Anticommutation bounds for the Kitaev–Heisenberg model on a 10-site fragment of the simple cubic lattice

With Pauli matrices X, Y, Z on 10 sites, H is the sum of
5XᵢXⱼ + YᵢYⱼ + ZᵢZⱼ on i–j = 1–2, 4–5, 6–9, 7–10
XᵢXⱼ + 5YᵢYⱼ + ZᵢZⱼ on i–j = 1–4, 2–5, 6–7, 9–10
XᵢXⱼ + YᵢYⱼ + 5ZᵢZⱼ on i–j = 2–3, 5–6, 8–9
Bound its lowest eigenvalue E₀.

Bounds, including those on the stars' eigenvalues, are rounded outwards (lower ones down, upper ones up). Percentages come from the printed bounds.

The 33 terms alone give E₀ ≥ −11×5 − 22×1 = −77. If strings P anticommute in pairs, (Σ cP)² = Σ c². Split H into such groups, and add up their minima:
  5X₁X₂ + 5Y₂Y₅ + 5Z₂Z₃ ≥ −√75
  Y₁Y₂ + Z₂Z₅ + X₂X₃ ≥ −√3
  Z₁Z₂ + Y₂Y₃ ≥ −√2
  5X₄X₅ + 5Y₁Y₄ ≥ −√50
  Y₄Y₅ + X₂X₅ + 5Z₅Z₆ ≥ −√27
  Z₄Z₅ + X₁X₄ ≥ −√2
  5X₆X₉ + 5Y₉Y₁₀ + 5Z₈Z₉ ≥ −√75
  Y₆Y₉ + Z₆Z₇ + X₅X₆ ≥ −√3
  Z₆Z₉ + X₉X₁₀ + Y₈Y₉ ≥ −√3
  5X₇X₁₀ + 5Y₆Y₇ ≥ −√50
  Y₇Y₁₀ + Z₉Z₁₀ ≥ −√2
  Z₇Z₁₀ ≥ −1
  Z₁Z₄ ≥ −1
  X₆X₇ + Y₅Y₆ ≥ −√2
  X₈X₉ ≥ −1
So E₀ ≥ −2×√75 − 3×√3 − 4×√2 − 2×√50 − √27 − 3×1 ≥ −50.512.

Halving some terms between two groups does better:
  5X₁X₂ + 2.5Y₂Y₅ + 5Z₂Z₃ ≥ −7.5
  Y₁Y₂ + Z₂Z₅ + X₂X₃ ≥ −√3
  Z₁Z₂ + 0.5X₂X₅ + Y₂Y₃ ≥ −1.5
  2.5X₄X₅ + 5Y₁Y₄ ≥ −√31.25
  2.5X₄X₅ + 2.5Y₂Y₅ + 2.5Z₅Z₆ ≥ −√18.75
  0.5Y₄Y₅ + X₁X₄ ≥ −√1.25
  0.5Y₄Y₅ + Z₁Z₄ ≥ −√1.25
  Z₄Z₅ + 0.5X₂X₅ + Y₅Y₆ ≥ −1.5
  2.5X₆X₉ + 2.5Y₆Y₇ + 2.5Z₅Z₆ ≥ −√18.75
  2.5X₆X₉ + 5Y₉Y₁₀ + 5Z₈Z₉ ≥ −7.5
  0.5Y₆Y₉ + Z₆Z₇ + X₅X₆ ≥ −1.5
  0.5Y₆Y₉ + Z₉Z₁₀ + X₈X₉ ≥ −1.5
  Z₆Z₉ + X₉X₁₀ + Y₈Y₉ ≥ −√3
  5X₇X₁₀ + 2.5Y₆Y₇ ≥ −√31.25
  Y₇Y₁₀ + 0.5X₆X₇ ≥ −√1.25
  Z₇Z₁₀ + 0.5X₆X₇ ≥ −√1.25
So E₀ ≥ −2×7.5 − 2×√3 − 4×1.5 − 2×√31.25 − 2×√18.75 − 4×√1.25 ≥ −48.777.

Or split H into stars, each with half of each of one site's bonds. Their lowest eigenvalues are at least −4.773 for {1,4,7,10}, −5.925 for {2,5,6,9} and −3.5 for {3,8}, so E₀ ≥ −49.792.

From above, take a stabilizer state with X₇X₁₀ = Y₇Y₁₀ = X₁X₄ = Y₁Y₄ = X₂X₃ = Y₂Y₃ = X₅X₆ = Y₅Y₆ = X₈X₉ = Y₈Y₉ = −1. Then Z₇Z₁₀ = −X₇X₁₀·Y₇Y₁₀ = −1, Z₁Z₄ = −X₁X₄·Y₁Y₄ = −1, Z₂Z₃ = −X₂X₃·Y₂Y₃ = −1, Z₅Z₆ = −X₅X₆·Y₅Y₆ = −1 and Z₈Z₉ = −X₈X₉·Y₈Y₉ = −1. The other 18 terms average 0, as each anticommutes with one of these (X₁X₂ with Y₁Y₄, Y₁Y₂ with X₁X₄, Z₁Z₂ with X₁X₄, X₄X₅ with Y₁Y₄, Y₄Y₅ with X₁X₄, Z₄Z₅ with X₁X₄, X₆X₉ with Y₅Y₆, Y₆Y₉ with X₅X₆, …). So E₀ ≤ −5×5 − 10×1 = −35.

Diagonalization certifies −44.19416 ≤ E₀ ≤ −44.19415. Relative to that upper bound, the groups are 10% off, the stars 13% and the stabilizer state 21%. A moment bound minimizes ⟨H⟩ requiring only ⟨O†O⟩ ≥ 0, for O in the span of 1 and:
  the 30 single Paulis (135 moments after symmetry): no gain over −77
  the 33 terms, knowing only which anticommute (Lovász): E₀ ≥ −48.205, 9.1% off
  the terms, with their true products (414 moments): E₀ ≥ −46.639, 5.5% off
  + all strings on a site or bond (912 moments, 0.3 s): E₀ ≥ −45.124, 2.1% off
  + products of touching terms (3942 moments, 18 s): E₀ ≥ −44.247, 0.12% off

Uncertified means of each type of term:
term | Lovász | last relaxation | a ground state
XX on 1–2, 4–5, 6–9, … | −0.607 | −0.572 | −0.570
YY on 1–2, 4–5, 6–9, … | −0.607 | −0.550 | −0.547
ZZ on 1–2, 4–5, 6–9, … | −0.607 | −0.484 | −0.483
XX on 1–4, 2–5, 6–7, … | −0.607 | −0.550 | −0.547
YY on 1–4, 2–5, 6–7, … | −0.607 | −0.572 | −0.570
ZZ on 1–4, 2–5, 6–7, … | −0.607 | −0.484 | −0.483
XX on 2–3, 5–6, 8–9 | −0.677 | −0.601 | −0.604
YY on 2–3, 5–6, 8–9 | −0.677 | −0.601 | −0.604
ZZ on 2–3, 5–6, 8–9 | −0.677 | −0.631 | −0.635